Heat-bath dynamics of a lattice gas with excluded distances

Each site of an infinite chain is empty (0) or holds a particle (1). There may be no pair of particles at distance 3. A configuration's weight has a factor 1/3 for each particle, 3 for each pair of particles at distance 1 and 2 for each pair of particles at distance 2. At rate 1 each site is redrawn given all the others. Bound the generator's gap Δ in equilibrium.

All bounds are rounded outwards (lower ones down, upper ones up). The percentage width comes from the printed bounds, as does the percentage after “at least”, which is rounded down.

Minus the generator is H = Σhᵢ, with projectors hᵢ = 1 − (conditional average over site i). In each context, with a dot for that site, the odds of 0:1 are
3:1 in 000·000
3:2 in 000·010 010·000
1:1 in 000·100 001·000
1:2 in 000·110 011·000
1:3 in 001·100
3:4 in 010·010
Elsewhere its value is forced.
The moves connect all fillings of 4 or more sites, so only constants are invariant.

Path coupling gives Δ ≥ κ if a one-site difference between two copies always heals faster, by κ, than it spreads. It spreads to a neighbour at the difference of that neighbour's two flip rates. The worst contexts, one for each net rate:
context | healing rate | spreading rates at offsets −3,−2,−1,1,2,3 | net
001010·000110 | 1 | 3/4, 6/35, 0, 0, 0, 2/3 | −247/420
001000·010100 | 1 | 1/2, 6/35, 0, 0, 6/35, 3/4 | −83/140
010001·100010 | 1 | 4/7, 0, 4/15, 4/15, 0, 4/7 | −71/105
000011·000110 | 1 | 2/3, 1/6, 1/4, 0, 0, 2/3 | −3/4
001010·010100 | 1 | 3/4, 6/35, 0, 0, 6/35, 3/4 | −59/70
So it fails.

H² is H plus anticommutators, and only nearby ones can be negative. They obey {hᵢ,hⱼ} ≥ −c(hᵢ + hⱼ), with c the largest canonical correlation below 1 between the two sites, given the rest. The leading cases at each distance, one for each nonzero value:
context | joint weights | c²
000··000 | [[3,1], [1,1]] | 2²/(4·2·4·2) = 1/16
000··100 | [[3,3], [2,6]] | 12²/(6·8·5·9) = 1/15
000·0·000 | [[9,3], [3,2]] | 9²/(12·5·12·5) = 9/400
000·0·010 | [[9,6], [3,4]] | 18²/(15·7·12·10) = 9/350
000·1·000 | [[1,1], [1,2]] | 1²/(2·3·2·3) = 1/36
010·0·010 | [[9,6], [6,8]] | 36²/(15·14·15·14) = 36/1225
000·01·100 | [[3,9], [2,0]] | 18²/(12·2·5·9) = 3/10
000·10·010 | [[3,4], [3,0]] | 12²/(7·3·6·4) = 2/7
000·11·000 | [[1,2], [2,0]] | 4²/(3·2·3·2) = 4/9
001·00·110 | [[1,2], [1,0]] | 2²/(3·1·2·2) = 1/3
001·10·010 | [[3,4], [9,0]] | 36²/(7·9·12·4) = 3/7
So c ≤ 0.259, 6/35 and 2/3 at distances 1, 2 and 3: H² ≥ (1 − 2Σc)H has coefficient −1.19 and fails.

The transfer matrix on 000, 001, 010, 011, 100, 101, 110, 111 is [[3,1,0,0,0,0,0,0], [0,0,3,3,0,0,0,0], [0,0,0,0,3,2,0,0], [0,0,0,0,0,0,3,6], [3,0,0,0,0,0,0,0], [0,0,3,0,0,0,0,0], [0,0,0,0,3,0,0,0], [0,0,0,0,0,0,3,0]]/3. From 9x⁸ − 9x⁷ − 6x⁶ + 6x⁵ − 3x⁴ − 3x³ − 6x² + 2x + 4 = 0 its top eigenvalue is 1.398, with left vector (1, 0.2385, 0.2590, 0.1706, 0.3977, 0.1236, 0.2968, 0.2442) and right (1, 1.193, 0.7771, 0.8903, 0.7155, 0.5560, 0.5119, 0.3663). Unrounded, these give P(0000) = 0.321, P(0001) = 0.127, P(0010) = 0.0594, P(0011) = 0.0681, P(0100) = 0.0594, P(0101) = 0.0308, P(0110) = 0.0280, P(0111) = 0.0401, P(1000) = 0.127, P(1010) = 0.0308, P(1100) = 0.0681, P(1110) = 0.0401, which add up to 1 before rounding.

Upper bounds. A test function Σₓe^(ikx)uₓ gives Δ ≤ f/S, its Dirichlet form over its variance, per site. Below, [w] is 1 where the string w occurs and 0 elsewhere. For u = [0] at k = π/3, f sums probability × rate × |change|² over one direction of each move that contributes: (1→0)11 0.0401 × 1/3 × 1; 0(1→0)10 0.0280 × 1/2 × 1; 00(1→0)00 0.0391 × 3/4 × 1; 00(1→0)01 0.0203 × 3/5 × 1; 10(1→0)00 0.0203 × 3/5 × 1; 10(1→0)01 0.0105 × 3/7 × 1; 1(1→0)1 0.0401 × 1/4 × 1; 01(1→0)0 0.0280 × 1/2 × 1; 11(1→0) 0.0401 × 1/3 × 1. S is the Fourier sum of the covariances at all distances, and both come from unrounded values. The best few distinct bounds from each length of string, with k the best multiple of π/2 or π/3 for each u:
u | mean | covariance at distance 0, 1, … | k | S | f | Δ ≤
[0] | 0.734 | 0.195, 0.0372, −0.000107 | π/3 | 0.4692 | 0.1229 | 0.262
[00] | 0.575 | 0.244, 0.117, −0.0106 | π/3 | 0.6312 | 0.2292 | 0.364
[11] | 0.108 | 0.0964, 0.0284, −0.0117 | π/3 | 0.197 | 0.0847 | 0.430
[000] | 0.448 | 0.247, 0.120, 0.0286 | π/3 | 0.4519 | 0.2496 | 0.553
[001] | 0.127 | 0.111, −0.0162, −0.0162 | π/3 | 0.1823 | 0.09769 | 0.536
[0001] | 0.127 | 0.111, −0.0162, −0.0162, −0.0162 | π/3 | 0.1823 | 0.09769 | 0.536
Optimizing u on 4, 5, 6, 7, 9 sites (4, 6, 9, 18, 50 parameters, 0.1 s) gives Δ ≤ 0.238, 0.238, 0.237, 0.227, 0.226 at k = 5π/16.

Lower bounds. Let εₘ be the least nonzero level of m consecutive terms with the worst fixed boundary. Terms more than 3 apart commute, so their products are ≥ 0, and ‖h‖ ≤ 1. Squaring the block and adding its translates, as Knabe did, then gives Δ ≥ (mεₘ − 3²)/(m − 3), which no length below makes positive. A semidefinite program also finds a γ for which H² − γH splits into positive m-term pieces and positive distant products, so Δ ≥ γ.
m | largest matrix | εₘ ≥ | that boundary | unknowns in the program | γ | seconds
4 | 12 | 1/3 | 011…110 | 109 | fails (≈ −0.093) | 0.09
5 | 18 | 0.3042 | 001…100 | 341 | fails (≈ −0.037) | 0.2
6 | 27 | 0.3311 | 000…100 | 974 | fails (≈ −0.011) | 0.5
7 | 45 | 0.3311 | 001…001 | 2660 | 0.185 | 5
8 | 75 | 0.3147 | 000…100 | 7198 | 0.196 | 66
9 | 125 | 0.2917 | 000…000 | – | not run | 0.2

So 0.196 ≤ Δ ≤ 0.226, a width of 13% of the upper bound. The level ε₉ exceeds Δ by at least 29%.